Bottom of the lowest band, from local energies, in a hexagonal lattice with space group P6̄

A particle in the infinite continuum has H = −∇² + V, where

V = 0.2 C₁ − 0.1 C₂ + 0.05 C₃
C₁ = cos z
C₂ = [sin x − sin y − sin(x − y)] cos z
C₃ = sin(2x − y) − sin(x − 2y) − sin(x + y)

The coordinates are the phases bᵢ·r of the cell's reciprocal basis, so ∇² = ∂x² + ∂x∂y + ∂y² + 0.5∂z², with energies in units of ħ²b₁²/2m. Reciprocal vectors G = (h, j, l) have integer entries, and |G|² = h² + hj + j² + 0.5l². Bound the least energy E₀, which is measured from V's mean.

Bounds are rounded outwards (lower ones down, upper ones up). Percentages come from the printed numbers.

Term by term V ≥ −(0.2×1 + 0.1×3 + 0.05×3) = −0.65, and subdividing the cell proves V ≥ v = −0.46. To improve on E₀ ≥ −0.46, write H = (∇ + ∇S)†·(∇ + ∇S) + ε, with S real and periodic. Here ε = V + ∇²S − |∇S|² is the local energy of exp(−S). The first term is nonnegative and annihilates exp(−S), so min ε ≤ E₀ ≤ max ε (Barta).

Build S from C₁, C₂ and C₃. Each symmetrized wave C below has −∇²C = tC, so its coefficient in ∇Cᵢ·∇Cⱼ is that in CᵢCⱼ times (tᵢ + tⱼ − t)/2.

wave | t | size at most
C₁ | 0.5 | 1
C₂ | 1.5 | 3
C₃ | 3 | 3
C₄ = cos x + cos y + cos(x − y) | 1 | 3
C₅ = sin x − sin y − sin(x − y) | 1 | 3
C₆ = cos 2z | 2 | 1
C₇ = cos(2x − y) + cos(x − 2y) + cos(x + y) | 3 | 3
C₈ = [cos x + cos y + cos(x − y)] cos 2z | 3 | 3
C₉ = [sin x − sin y − sin(x − y)] cos 2z | 3 | 3
C₁₀ = [sin(2x − y) − sin(x − 2y) − sin(x + y)] cos z | 3.5 | 3
C₁₁ = cos 2x + cos 2y + cos(2x − 2y) | 4 | 3
C₁₂ = [cos(2x − y) + cos(x − 2y) + cos(x + y)] cos 2z | 5 | 3
C₁₃ = [cos 2x + cos 2y + cos(2x − 2y)] cos 2z | 6 | 3
C₁₄ = [cos(3x − y) + cos(2x − 3y) + cos(x + 2y)] cos z | 7.5 | 3
C₁₅ = [cos(3x − 2y) + cos(2x + y) + cos(x − 3y)] cos z | 7.5 | 3
C₁₆ = cos 3x + cos 3y + cos(3x − 3y) | 9 | 3
C₁₇ = cos(4x − 2y) + cos(2x − 4y) + cos(2x + 2y) | 12 | 3

C₁² = 1/2 + (1/2) C₆, so |∇C₁|² = 1/4 − (1/4) C₆
C₁C₂ = (1/2) C₅ + (1/2) C₉, so ∇C₁·∇C₂ = (1/4) C₅ − (1/4) C₉
C₁C₃ = C₁₀, so ∇C₁·∇C₃ = 0
C₂² = 3/4 − (1/2) C₄ + (3/4) C₆ + (1/2) C₇ − (1/2) C₈ − (1/4) C₁₁ + (1/2) C₁₂ − (1/4) C₁₃, so |∇C₂|² = 9/8 − (1/2) C₄ + (3/8) C₆ + (1/8) C₁₁ − (1/2) C₁₂ + (3/8) C₁₃
C₂C₃ = −(1/2) C₁₄ + (1/2) C₁₅, so ∇C₂·∇C₃ = (3/4) C₁₄ − (3/4) C₁₅
C₃² = 3/2 − C₇ + C₁₆ − (1/2) C₁₇, so |∇C₃|² = 9/2 − (3/2) C₇ − (3/2) C₁₆ + (3/2) C₁₇

For S = s₁C₁ + s₂C₂ + s₃C₃, ε has mean −0.25 s₁² − 1.125 s₂² − 4.5 s₃², and its terms include C₁ times 0.2 − 0.5 s₁, C₂ times −0.1 − 1.5 s₂ and C₃ times 0.05 − 3 s₃.

The coefficients 0.4, −1/15 and 1/60 would make ∇²S cancel V. Tuned for a term-by-term estimate, S = 0.3 C₁ − 0.066 C₂ + 0.017 C₃ gives
ε = −0.028701 + 0.05 C₁ − 0.001 C₂ − 0.001 C₃ + 0.002178 C₄ + 0.0099 C₅ + 0.0208665 C₆ + 0.0004335 C₇ − 0.0099 C₉ − 0.0005445 C₁₁ + 0.002178 C₁₂ − 0.0016335 C₁₃ + 0.001683 C₁₄ − 0.001683 C₁₅ + 0.0004335 C₁₆ − 0.0004335 C₁₇.
The waves add up to at most 0.16987 in size, so E₀ ≥ −0.1986.

Tuned for the true minimum, S = 0.24 C₁ − 0.069 C₂ + 0.017 C₃ gives
ε = −0.021056625 + 0.08 C₁ + 0.0035 C₂ − 0.001 C₃ + 0.0023805 C₄ + 0.00828 C₅ + 0.012614625 C₆ + 0.0004335 C₇ − 0.00828 C₉ − 0.000595125 C₁₁ + 0.0023805 C₁₂ − 0.001785375 C₁₃ + 0.0017595 C₁₄ − 0.0017595 C₁₅ + 0.0004335 C₁₆ − 0.0004335 C₁₇.
At (0, π, π), ε ≈ −0.1025, and subdivision proves −0.1035 ≤ ε ≤ 0.090 everywhere.

Since min ε is concave in S, it can be maximized numerically, and then proved by subdivision. The listed waves join S in order of their terms' sizes in the last ε above. The shortfall is measured from the upper end of −0.04449 ≤ E₀ ≤ −0.04448, which Ritz's method and a Schur complement give in 525 fully symmetric functions (the ground state is positive, so it has that symmetry).

waves in S | rounded coefficients of C₁, C₂, C₃ | E₀ ≥ | relative shortfall | time
C₁, C₂ and C₃ | 0.24, −0.069, 0.017 | −0.1026 | 131% | 52 ms
+ C₅, C₉ | 0.32, −0.065, 0.016 | −0.0701 | 58% | 0.2 s
+ C₄, C₆, C₁₂ | 0.38, −0.061, 0.016 | −0.0559 | 26% | 0.3 s
+ C₇, C₁₁, C₁₃, C₁₄, C₁₅ | 0.37, −0.063, 0.017 | −0.0508 | 14% | 0.9 s
+ C₈, C₁₀, C₁₆, C₁₇ | 0.37, −0.063, 0.017 | −0.0501 | 13% | 0.7 s
+ 17 more from the previous row's ε | 0.39, −0.064, 0.017 | −0.0460 | 3.4% | 1.1 s

Add one wave to C₁, C₂ and C₃ and optimize again, for six of the 14 others. C₄ with a rounded coefficient of 0.0068 gives E₀ ≥ −0.0941 (removing 15% of the shortfall), C₅ with 0.021 gives −0.0719 (53%), C₆ with 0.021 gives −0.0890 (23%), C₉ with −0.0066 gives −0.0747 (48%), C₁₂ with 0.0017 gives −0.0902 (21%) and C₁₃ with −0.0015 gives −0.0958 (12%).

Second-order perturbation theory gives −0.2²×(1/2)/0.5 − 0.1²×(3/4)/1.5 − 0.05²×(3/2)/3 ≈ −0.04625, which is provably too low, by about 4.0% of |E₀|.